18 + 1 unequal charges on the sphere S⁴ with the Gaussian core exp(−3r²)

19 classical particles lie on the unit sphere in ℝ⁵: 18 of kind A with charge q = 1 and 1 of kind B with charge q = 3. A pair at chord distance r has the energy qq′ times exp(−3r²). Enclose the lowest total energy E₀.

Bounds are rounded outwards (lower ones down, upper ones up). Unless stated otherwise, gaps come from the printed bounds.

With t = x·y = 1 − r²/2, two unit charges have f(t) = exp(6t − 6). The zonal polynomials of S⁴ are P₁ = t, P₂ = (5t² − 1)/4, P₃ = (7t³ − 3t)/4, P₄ = (21t⁴ − 14t² + 1)/8, … By the addition theorem, Σ_ij z_i z_j P_k(t_ij) ≥ 0 for any weights z.

First take z = q. Then any h = Σ c_k P_k ≤ f with c₁, c₂, … ≥ 0 gives E₀ ≥ [441c₀ − 27h(1)]/2, as Σq = 21 and Σq² = 27. That is the Delsarte–Yudin problem for M = 49/3 ≈ 16.333 equal particles. If their low multipoles vanished, a particle's partners would have Σ t^j = M⟨t^j⟩ − 1, with the uniform average ⟨t^j⟩, that is −1, 2.2667, −1, 0.4, … The best h of degree m touches f at the nodes t of their Gauss or Radau rule, with weights w, and proves 13.5 Σ w f. The table uses the unrounded t and w.
m | t (w) | f(t) | lower bound
1 | −0.065 (15.33) | 0.001676 | 0.34
2 | −1 (2.16), 0.088 (13.17) | 6.144×10⁻⁶, 0.004212 | 0.749
3 | −0.594 (5.21), 0.207 (10.13) | 7.038×10⁻⁵, 0.008557 | 1.174

A single h touches f at the same t for all pairs, whatever their charges. Instead give pairs of the kinds a and b their own h_ab = c_ab + Σ G_k[a, b] P_k ≤ f. If the matrices G_k are positive semidefinite, each multipole term T_k = ½ Σ_ij q_i q_j G_k[a_i, a_j] P_k(t_ij) is nonnegative, and E is a constant plus Σ_pairs qq′(f − h_ab) + Σ T_k. A certificate of degree 3, checked in interval arithmetic, is
h_AA = 0.015005 + 0.04927 P₁ + 0.05869 P₂ + 0.03844 P₃
h_AB = 0.010282 + 0.02967 P₁ + 0.03213 P₂ + 0.01504 P₃
The lone B has no pair of its own, and G_k[B, B] = 0.01787, 0.01759, 0.00589. The G_k pass an exact positivity test, with determinants 1.5×10⁻⁷, 2.0×10⁻⁸, 2.1×10⁻⁷. The constant is qq′c_ab for each pair, less ½q² Σ_k G_k[a, a] for each particle:
E₀ ≥ 153 × 0.015005 + 54 × 0.010282 − 9 × 0.1464 − 4.5 × 0.04135 = 1.347318.

Semidefinite programs give the best certificates. The middle columns are the dual optimum's nearest shell with at least 0.05 partners, as t (partners), and are uncertified.
degree | A around A | A around B | lower bound | seconds
1 | −0.046 (17) | −0.112 (18) | 0.35 | 0.06
2 | 0.12 (14.47) | 0.017 (15.81) | 0.793 | 0.09
3 | 0.268 (10.4) | 0.102 (13.34) | 1.3475 | 0.1
4 | 0.268 (10.4) | 0.102 (13.34) | 1.3475 | 0.2
7 | 0.273 (10.29) | 0.087 (13.68) | 1.355 | 0.3
14 | 0.273 (10.29) | 0.087 (13.68) | 1.3551 | 0.6

The best of 800 numerical descents has its nearest pairs in these ranges (up to four in a row).
pairs | t (partners) | energy of all such pairs
A around A | 0.4 to 0.18 (9.56), 0.09 (0.33), −0.15 (0.33), −0.26 to −0.28 (1) | 1.2444
A around B | 0.2 to 0.13 (9), −0.03 (3), −0.11 (1), −0.26 (1) | 0.2119
So 1.3551 ≤ E₀ ≤ 1.4563. Relative to the upper bound, the gap is 19% with a single h of degree 3, and with matrices 76% at degree 1, 46% at 2, 7.5% at 3, 7.5% at 4, 7.0% at 7 and 6.9% at 14.

From unrounded values, the last gap comes from f − h on AA pairs (34%), T₇ (30%), T₃ (14%), f − h on AB pairs (13%) and other terms, each no larger (9% in all). In the degree-14 certificate, the top eigenvectors of G₁, G₂, …, times the charges, weight a B 1.86, 1.69, 1.23 times as much as an A, against the charge ratio 3.